First stop band for sound in a laminate of four layers

Longitudinal waves cross an infinite laminate of period 1, obeying −(p u′)′ = λ w u with λ = (2πν)². Its layers have thicknesses d = 0.4, 0.3, 0.1 and 0.2, moduli p = 4, 1, 4 and 20, and densities w = 5, 12, 1 and 8. Bound the frequencies ν₁ and ν₂ at the edges of the first gap.

Bounds are rounded outwards (lower ones down, upper ones up). Percentages come from the printed numbers, and those after “at least” are rounded down.

The edges are the two lowest antiperiodic eigenvalues λⱼ = 1/xⱼ, and by Hadamard's theorem the period's transfer matrix has (2 + tr T)/4 = Π(1 − λxⱼ). A layer with r = d/p, m = wd and φ² = λrm multiplies (u, pu′) by [[cos φ, r sin φ/φ], [−λm sin φ/φ, cos φ]]. The running product T is a power series with exact rational coefficients, shown here cut short and rounded:

through layer | r | m | T₁₁ | T₁₂ | T₂₁ | T₂₂
1 | 0.1 | 2 | 1 − 0.1λ + 0.0016667λ² | 0.1 − 0.0033333λ | −2λ + 0.066667λ² | 1 − 0.1λ + 0.0016667λ²
2 | 0.3 | 3.6 | 1 − 1.24λ + 0.23227λ² | 0.4 − 0.14133λ | −5.6λ + 2.1547λ² | 1 − λ + 0.18107λ²
3 | 0.025 | 0.1 | 1 − 1.3813λ + 0.28774λ² | 0.425 − 0.16684λ | −5.7λ + 2.2857λ² | 1 − 1.0413λ + 0.19647λ²
4 | 0.01 | 1.6 | 1 − 1.4463λ + 0.32181λ² | 0.435 − 0.18068λ | −7.3λ + 4.5456λ² | 1 − 1.7293λ + 0.47357λ²

The full, unrounded product has
(2 + tr T)/4 ≈ 1 − 0.793875 λ + 0.198846 λ² − 0.0195570 λ³ + 0.00101601 λ⁴ − 3.24787×10⁻⁵ λ⁵ + …

The xⱼ are the Green's operator's eigenvalues, all positive, and Newton's identities give its traces sₙ = Σ xⱼⁿ:
s₁ = Σr Σm/4 = 0.435×7.3/4 = 0.793875
s₂ ≈ 0.793875 s₁ − 0.198846 × 2 ≈ 0.232546
s₃ ≈ 0.793875 s₂ − 0.198846 s₁ + 0.0195570 × 3 ≈ 0.0854246
s₄ ≈ 0.793875 s₃ − 0.198846 s₂ + 0.0195570 s₁ − 0.00101601 × 4 ≈ 0.0330374
s₅ ≈ 0.793875 s₄ − 0.198846 s₃ + 0.0195570 s₂ − 0.00101601 s₁ + 3.24787×10⁻⁵ × 5 ≈ 0.0131449

Since x₁ ≤ s₁, ν₁ ≥ 0.178 (Lyapunov, Krein). The ratio sₙ/sₙ₋₁ bounds x₁ from below, being a weighted mean of the xⱼ. Likewise the roots of (s₃ − xs₂)(s₅ − xs₄) = (s₄ − xs₃)² are Ritz values, and bound x₁ and x₂ from below. From these s₂ to s₅, x² − 0.60876x + 0.081556 ≈ 0, so x₁ ≥ 0.40969 and x₂ ≥ 0.199. Each leaves less of s₅ for the other: x₁⁵ + x₂⁵ ≤ s₅, with x₂ ≤ x₁, gives x₁ ≤ 0.41848 and x₂ ≤ 0.277. The exact traces confirm all four. Without rounding, in terms of ν = 1/(2π√x), and ending at other traces, against a true gap of about 0.07852 (uncertified, from the roots of 2 + tr T):

last trace | ν₁ | ν₂ | share of the gap proved
1 | ≥ 0.178 | ≥ 0.252 | none
2 | [0.229, 0.295] | ≥ 0.272 | none
3 | [0.239, 0.263] | ≥ 0.277 | 17.8%
4 | [0.243, 0.255] | [0.284, 0.595] | 36.9%
5 | [0.2460, 0.2487] | [0.302, 0.357] | 67.9%
6 | [0.24684, 0.24713] | [0.319, 0.330] | 91.5%
7 | [0.246939, 0.246965] | [0.3244, 0.3261] | 98.6%
8 | [0.2469480, 0.2469504] | [0.32531, 0.32557] | 99.8%
9 | [0.2469488, 0.2469491] | [0.325443, 0.325484] | 99.97%

Nine traces take 21 ms and forbid 0.2469491 < ν < 0.325443, a band 27% as wide as its central frequency. By their upper bounds, the two edges supply at least 52% and 30% of s₁, and 83% and 16% of s₃. The travel time is Σ√(rm) ≈ 0.447 + 1.04 + 0.0500 + 0.126, so Bragg's condition gives ν ≈ 0.301, inside the gap.